Eight quantum particles joined as a cube: bounds from springs

Eight distinguishable particles of mass 1, except that number 8 has mass 4, move in the three-dimensional continuum at zero total momentum. They are bonded along 12, 14, 15, 23, 28, 34, 37, 46, 56, 58, 67, 78, and H = Σpᵢ²/2mᵢ + Σ_bonds v(r), with ħ = 1. Bound the ground-state energy E for v = −1/r and v = r.

Bounds are rounded outwards (lower ones down, upper ones up), and the constants in their formulas in the safe direction. Percentages come from the printed numbers.

If the kinetic energy is at least Σap², with each p conjugate to its bond, then E is at least the sum of the lowest levels e(a) of ap² + v. The naive split divides each particle's 1/2m equally among its bonds. Any springs kr²/2 on the bonds give a split that wastes nothing: if their ground state has ⟨r²⟩ = (3/2)D on a bond, then a = kD²/2 and p = Σₗ⟨rₗ·r⟩pₗ/⟨r²⟩ (optimized Hall–Post). In the tables D, a and e are rounded down in turn, and sums count each bond of a row. For k = 1 the normal modes' z = ω² solve (z − 2)²(z − 4)²(4z³ − 39z² + 104z − 66) = 0, and are 0.925, 2, 2, 3.13, 4, 4, 5.69, so Σω = ΣD ≈ 11.9.
bonds | naive a | D | a
12, 15, 23, 37, 56, 67 | 1/6 + 1/6 = 1/3 | 1.05436 | 0.55583
14, 34, 46 | 1/6 + 1/6 = 1/3 | 1.05723 | 0.55886
28, 58, 78 | 1/6 + 1/24 = 5/24 | 0.81608 | 0.33299

For v = −1/r, scaling gives e(a) = −0.25/a. The best springs obey k ∝ 1/D^(3/2), solved by iteration (0.08 s) and rounded.
bond | naive e | e at k = 1 | tuned k | D | a | e
12 (×6) | −0.7500 | −0.4498 | 0.51 | 1.4163 | 0.5115 | −0.4888
14 (×3) | −0.7500 | −0.4474 | 0.45 | 1.5446 | 0.5368 | −0.4658
28 (×3) | −1.2000 | −0.7508 | 1 | 0.9057 | 0.4101 | −0.6097
Summing over bonds gives E ≥ −10.3500 (naive), −6.2934 (k = 1) and −6.1593 (tuned k). Parabolas α + 0.16 kr²/2 that touch v lie above it, so envelope theory gives Σα + (3/2)Σω ≤ −8.2187 + 13.7046 × √0.16, and E ≤ −2.7368. A Gaussian with variances sD has ⟨H⟩ ≤ 3.4262/s − 8.4637/√s, so E ≤ −5.2269 at s = 0.655. Write it as exp(−ρ²/4s). Any function of this hyperradius ρ sees at most −0.65261∇² − 37.380/ρ in 21 dimensions, the operator that reproduces those terms, so E ≤ −5.3526.
Thus −6.1593 ≤ E ≤ −5.3526. Relative to the best upper bound, the three splits fall short by 93%, 18% and 15%, and the envelope misses by 49%. Tuning the springs closes 14% of the gap left at k = 1.

For v = r, scaling gives e(a) ≥ 2.3381 a^(1/3). The best springs obey k ∝ 1/√D, solved by iteration (0.08 s) and rounded.
bond | naive e | e at k = 1 | tuned k | D | a | e
12 (×6) | 1.621 | 1.92239 | 0.86 | 1.12581 | 0.54500 | 1.90983
14 (×3) | 1.621 | 1.92588 | 0.86 | 1.13907 | 0.55791 | 1.92479
28 (×3) | 1.386 | 1.62059 | 1 | 0.83683 | 0.35014 | 1.64794
Summing over bonds gives E ≥ 18.747 (naive), 22.17375 (k = 1) and 22.17717 (tuned k). Parabolas α + 0.86 kr²/2 that touch v lie above it, so envelope theory gives Σα + (3/2)Σω ≤ 7.829 + 16.888 × √0.86, and E ≤ 23.491. A Gaussian with variances sD has ⟨H⟩ ≤ 4.2220/s + 19.648 √s, so E ≤ 22.241 at s = 0.569. Functions of its hyperradius see at most −0.80420∇² + 4.3389 ρ in 21 dimensions, so E ≤ 22.230.
Thus 22.17717 ≤ E ≤ 22.230. Relative to the best upper bound, the three splits fall short by 16%, 0.25% and 0.24%, and the envelope misses by 5.7%. Tuning the springs closes 6% of the gap left at k = 1.